Closed walks for free fermions on a graph of eight sites and 14 bonds

Each site has one fermion mode, and the number of particles is free. Enclose the lowest eigenvalue E₀ of
  (a) H = (−c₁†c₂ − c₁†c₃ − 2c₁†c₄ − c₂†c₅ − 2c₂†c₆ − c₃†c₅ − 2c₃†c₇ + c₄†c₆ + c₄†c₇ − c₄†c₈ − 2c₅†c₈ − c₆†c₇ + c₆†c₈ + c₇†c₈ + h.c.) + c₁†c₁ + c₂†c₂ + c₃†c₃ + c₅†c₅
  (b) H = (−c₁†c₂ − c₁†c₃ − c₁†c₄ − c₂†c₅ − c₂†c₆ − c₃†c₅ − c₃†c₇ − 3c₄†c₆ − 3c₄†c₇ − 2c₄†c₈ − c₅†c₈ − 2c₆†c₇ − 3c₆†c₈ − 3c₇†c₈ + h.c.) + 2c₁†c₁ + 2c₂†c₂ + 2c₃†c₃ + 2c₄†c₄ + 2c₅†c₅ + 2c₆†c₆ + 2c₇†c₇ + 2c₈†c₈
  (c) H = (−c₁†c₂ − c₁†c₃ − 2c₁†c₄ − c₂†c₅ − 2c₂†c₆ − c₃†c₅ − 2c₃†c₇ − c₄†c₆ − c₄†c₇ − c₄†c₈ − 2c₅†c₈ − c₆†c₇ − c₆†c₈ − c₇†c₈ + h.c.)

Bounds, including intermediate ones, are rounded outwards (lower ones down, upper ones up). Percentages come from the rounded numbers as printed.

(a) Let T be the one-particle matrix. Filling its negative levels gives E₀ = (tr T − S)/2, with S = tr |T|. S is bounded through the traces of powers of T, which are sums over closed walks. Here tr T = 4. Applied to each site's unit vector, T, T² and T³ give
  site 1 (and 2, 3, 5, in another order): (1, −1, −1, −2, 0, 0, 0, 0), (7, −2, −2, −2, 2, 0, 0, 2), (15, −11, −11, −16, 2, 4, 4, −2)
  site 4 (and 6, 7, 8): (−2, 0, 0, 0, 0, 1, 1, −1), (−2, 0, 0, 7, 2, −2, −2, 2), (−16, 4, 4, −2, −2, 11, 11, −15)
Their squared norms add up to tr T² = 4·7 + 4·7 = 56, tr T⁴ = 4·69 + 4·69 = 552 and tr T⁶ = 4·763 + 4·763 = 6104. By Hölder's inequality, √((tr T²)³/tr T⁴) ≤ S ≤ √(n tr T²) for n sites. That is √(56³/552) ≤ S ≤ √(8·56), or 17.8366 ≤ S ≤ 21.1661.

By the rows' sums of absolute values, every level has a size x between 0 and 5. Sum over the levels a polynomial that is nonnegative there, and whose only odd power is x:
  (2x − 5)²(5 − x)(x + 10) = −4x⁴ + 275x² − 1125x + 1250, so S ≤ (−4·552 + 275·56 + 1250·8)/1125 ≤ 20.6152
  (x² − 5x + 5)²(x² + 10x + 30) = x⁶ − 35x⁴ + 575x² − 1250x + 750, so S ≤ (6104 − 35·552 + 575·56 + 750·8)/1250 = 19.9872
  x(x − 3)²(5 − x)(11x² + 121x + 384) = −11x⁶ + 518x⁴ − 9531x² + 17280x, so S ≥ (11·6104 − 518·552 + 9531·56)/17280 = 4921/270 ≥ 18.2259
Finally, E₀ = (4 − S)/2.

Hence −7.9936 ≤ E₀ ≤ −7.1129, a gap of 9.7% of the upper bound's depth below the spectrum's mean (at 2). Numerically (uncertified) E₀ ≈ −7.8416, so the upper bound has 83% of the slack.

(b) Here tr T = 16. Applied to each site's unit vector, T, T² and T³ give
  site 1 (and 2, 3, 5): (2, −1, −1, −1, 0, 0, 0, 0), (7, −4, −4, −4, 2, 4, 4, 2), (26, −21, −21, −43, 10, 10, 10, −14)
  site 4 (and 6, 7, 8): (−1, 0, 0, 2, 0, −3, −3, −2), (−4, 4, 4, 27, 2, 0, 0, 10), (−43, 10, 10, 38, −14, −115, −115, −36)
So tr T² = 4·7 + 4·27 = 136, tr T⁴ = 4·137 + 4·881 = 4072 and tr T⁶ = 4·3903 + 4·31435 = 141352. By Hölder's inequality, √(136³/4072) ≤ S ≤ √(8·136), or 24.8544 ≤ S ≤ 32.9849.

Now x ≤ 11:
  (x − 4)²(11 − x)(x + 19) = −x⁴ + 257x² − 1800x + 3344, so S ≤ (−4072 + 257·136 + 3344·8)/1800 = 7204/225 ≤ 32.0178
  (x² − 8x + 13)²(x² + 16x + 77) = x⁶ − 89x⁴ + 3771x² − 13312x + 13013, so S ≤ (141352 − 89·4072 + 3771·136 + 13013·8)/13312 = 3093/104 ≤ 29.7404
Finally, E₀ = (16 − S)/2.

Hence −6.8702 ≤ E₀ ≤ −4.4272, a gap of 20% of the upper bound's depth below the spectrum's mean (at 8). Numerically E₀ ≈ −6.1623, so the upper bound has 71% of the slack.

(c) Here tr T = 0. Applied to each site's unit vector, T, T² and T³ give
  site 1 (and 2, 3, 5): (0, −1, −1, −2, 0, 0, 0, 0), (6, 0, 0, 0, 2, 4, 4, 2), (0, −16, −16, −22, −4, −6, −6, −12)
  site 4 (and 6, 7, 8): (−2, 0, 0, 0, 0, −1, −1, −1), (0, 4, 4, 7, 2, 2, 2, 2), (−22, −6, −6, −6, −12, −19, −19, −15)
So tr T² = 4·6 + 4·7 = 52, tr T⁴ = 4·76 + 4·97 = 692 and tr T⁶ = 4·1228 + 4·1683 = 11644. By Hölder's inequality, √(52³/692) ≤ S ≤ √(8·52), or 14.2544 ≤ S ≤ 20.3961.

Now x ≤ 5:
  (x − 2)²(5 − x)(x + 9) = −x⁴ + 57x² − 196x + 180, so S ≤ (−692 + 57·52 + 180·8)/196 = 928/49 ≤ 18.9388
  (x² − 6x + 7)²(x² + 12x + 43) = x⁶ − 51x⁴ + 1191x² − 3024x + 2107, so S ≤ (11644 − 51·692 + 1191·52 + 2107·8)/3024 = 4595/252 ≤ 18.2342
  x(x − 3)²(5 − x)(11x² + 121x + 384) = −11x⁶ + 518x⁴ − 9531x² + 17280x, so S ≥ (11·11644 − 518·692 + 9531·52)/17280 = 6631/432 ≥ 15.3495
Finally, E₀ = −S/2.

Hence −9.1171 ≤ E₀ ≤ −7.6747, a gap of 19% of the upper bound's depth below the spectrum's mean (at 0). Numerically E₀ ≈ −8.6847, so the upper bound has 70% of the slack.